Bounds on ground-state correlations in the t–J model on the sawtooth chain at n = 1/2

Spin-½ electrons move on an infinite one-dimensional lattice with sites A and B in each cell, and the operators c are projected so that no site is doubly occupied. Each cell's bonds, with the far end's cell offset in brackets, are of two types:
  α (base): A–A(1), with t = −1, J = 0.4
  β (teeth): A–B, B–A(1), with t = −0.7, J = 0.2
Coordination numbers are 4 for A, and 2 for B.

  H = Σ_bonds [−t T_ij + J(S_i·S_j − (1/4) n_i n_j)],

with T_ij = Σ_σ (c†_iσ c_jσ + h.c.), n_i = n_i↑ + n_i↓ and S_i the spin at i. There are n = 1/2 electrons per site, or 1 per cell, and e is the ground-state energy per site. What can be proved about ⟨n(A0) n(A1)⟩ and ⟨n(A0)⟩ and about other local means, in any ground state averaged over the translations and point symmetries of H? Sites are named by position, so B1 is site B of cell 1.

Bounds and proved ranges are rounded outwards (lower ends down, upper ends up). Percentages and ratios come from the printed numbers.

Averaging also over spin rotations changes none of the means bounded here. The state's expectation values (moments) have the given density, and obey four more kinds of constraint. Minimizing and maximizing a mean over all symmetric moments that do so is a semidefinite program, whose dual certifies the range.

Positivity: ⟨O†O⟩ ≥ 0 for every O on one bond, and for all linear combinations of the following. Operators are taken from windows: those of radius 0 to 4, counted in bonds, around the site A0 hold 1, 5, 9, 13 and 17 sites. The largest supplies c_i. That of radius 1 supplies S_i; n_i; c†_i c_j; c_i c_j; ñ_i c_j; S_i c_j; S_i S_j; S_i c_l; ñ_i c_l. Here a pair i, j is a bond; l is two bonds from i; ñ_i = n_i − 2/3. Adjoints and all spin components are included. Positivity is also imposed for all O on the sites A0 B0 A1 B1 A2. These involve 499 moments and give e ≥ −0.59596.

Energy: a ground state lies below every trial state. Uncorrelated sites, filled at random, have energy −0.025. A Fermi sea with one fixed spin direction on each site (a net spin of 0.25 per site) gives e ≤ −0.58887. A matrix-product state of bond dimension 16 gives e ≤ −0.58887, with Sᶻ = 1/2 per cell. So the moments' energy is held below −0.58887.

Stationarity: ⟨[H, O]⟩ = 0 for every number-conserving O. A search among O of low degree gave eight independent equations with no new moments, raising the bound to −0.59510. An example follows. We write S_ij = ½ c†_i σ c_j + h.c. (σ being the Pauli matrices).
O = Σ_σ c†_iσ c_jσ − h.c., with i = B1, j = A1, gives after merging equivalent terms
  1.4⟨n(A1)⟩ − 1.4⟨n(B1)⟩ − ⟨T(A1,B1)⟩ + 0.7⟨T(A1,A2)⟩ − ⟨T(A0,B1)⟩ − 0.7⟨T(B0,B1)⟩ + 0.55⟨n(A1) T(B1,A2)⟩ − 0.35⟨n(B1) T(A1,A2)⟩ − 2.2⟨S(A1)·S(B1,A2)⟩ + 1.4⟨S(B1)·S(A1,A2)⟩ + 0.1⟨n(A0) T(A1,B1)⟩ + 0.5⟨n(A1) T(A0,B1)⟩ − 0.4⟨S(A0)·S(A1,B1)⟩ − 2⟨S(A1)·S(A0,B1)⟩ + 0.05⟨n(B0) T(A1,B1)⟩ + 0.35⟨n(A1) T(B0,B1)⟩ − 0.2⟨S(B0)·S(A1,B1)⟩ − 1.4⟨S(A1)·S(B0,B1)⟩ = 0.
Without stationarity, the moments found at the lowest and highest ⟨n(A0) n(A1)⟩ make it −0.27 and 0.22.

Stability: the state is a ground state of H − μN for some chemical potential μ, so ⟨O†[H − μN, O]⟩ ≥ 0. This is imposed for linear combinations of one-site operators from the window of radius 1. Since μ is unknown, they have to conserve N. For Hermitian O it is the sum rule ⟨[O, [H, O]]⟩ ≥ 0:
  O = n(A0) gives −1.4⟨T(A0,B0)⟩ − 2⟨T(A0,A1)⟩ ≥ 0;
  O = Sᶻ(A0) gives −0.35⟨T(A0,B0)⟩ − (4/15)⟨S(A0)·S(B0)⟩ − 0.5⟨T(A0,A1)⟩ − (8/15)⟨S(A0)·S(A1)⟩ ≥ 0.

The table has the proved ranges as constraints are added, and then as some are weakened again.
constraints | ⟨n(A0) n(A1)⟩ | ⟨n(A0)⟩ | seconds
single bonds and energy | 0.000 to 0.907 | 0.125 to 0.934 | <0.1
positivity and energy | 0.188 to 0.346 | 0.499 to 0.622 | 3
+ stationarity | 0.246 to 0.310 | 0.548 to 0.601 | 3
+ stability | 0.246 to 0.310 | 0.548 to 0.601 | 3
no energy ceiling | 0.000 to 0.730 | 0.158 to 0.844 | 2
no energy ceiling and no stability | 0.000 to 0.737 | 0.157 to 0.845 | 2
For ⟨n(A0) n(A1)⟩, stationarity narrows the range by 59%. With no ceiling it is 11 times as wide. For ⟨n(A0)⟩, stationarity narrows the range by 57%. With no ceiling it is 13 times as wide.

With all constraints, the proved ranges are these, beside uncertified values.
mean | bonds apart | proved range | best trial state | mean field
⟨n(A0)⟩ | 0 | 0.548 to 0.601 | 0.566 | 0.566
⟨n(B0)⟩ | 0 | 0.399 to 0.452 | 0.434 | 0.434
⟨T(A0,A1)⟩ | 1 | −0.502 to −0.398 | −0.423 | −0.423
⟨T(A0,B0)⟩ | 1 | −0.549 to −0.471 | −0.539 | −0.539
⟨T(A0,B1)⟩ | 2 | −0.009 to 0.272 | 0.132 | 0.132
⟨T(A0,A2)⟩ | 2 | −0.050 to 0.257 | 0.050 | 0.050
⟨T(B0,B1)⟩ | 2 | 0.177 to 0.518 | 0.423 | 0.423
⟨S(A0)·S(A1)⟩ | 1 | 0.009 to 0.074 | 0.069 | 0.069
⟨S(A0)·S(B0)⟩ | 1 | 0.021 to 0.047 | 0.043 | 0.043
⟨S(A0)·S(B1)⟩ | 2 | −0.048 to 0.072 | 0.060 | 0.060
⟨S(A0)·S(A2)⟩ | 2 | −0.140 to 0.101 | 0.080 | 0.080
⟨S(B0)·S(B1)⟩ | 2 | −0.037 to 0.054 | 0.036 | 0.036
⟨n(A0) n(A1)⟩ | 1 | 0.246 to 0.310 | 0.276 | 0.276
⟨n(A0) n(B0)⟩ | 1 | 0.161 to 0.192 | 0.173 | 0.173
⟨n(A0) n(A2)⟩ | 2 | 0.254 to 0.422 | 0.320 | 0.320
⟨n(A0) n(B1)⟩ | 2 | 0.191 to 0.291 | 0.241 | 0.241

The sign of the spin correlation is ferromagnetic for ⟨S(A0)·S(A1)⟩ and ⟨S(A0)·S(B0)⟩, and left open for ⟨S(A0)·S(B1)⟩, ⟨S(A0)·S(A2)⟩ and ⟨S(B0)·S(B1)⟩. The ranges prove, for instance, ⟨n(A0)⟩ > ⟨n(B0)⟩ and ⟨n(A0) n(A1)⟩ > ⟨n(A0) n(B0)⟩. They exclude none of the mean-field values. The energy itself is known to 1.1% of the 0.56387 gained over the uncorrelated sites: −0.59510 ≤ e ≤ −0.58887.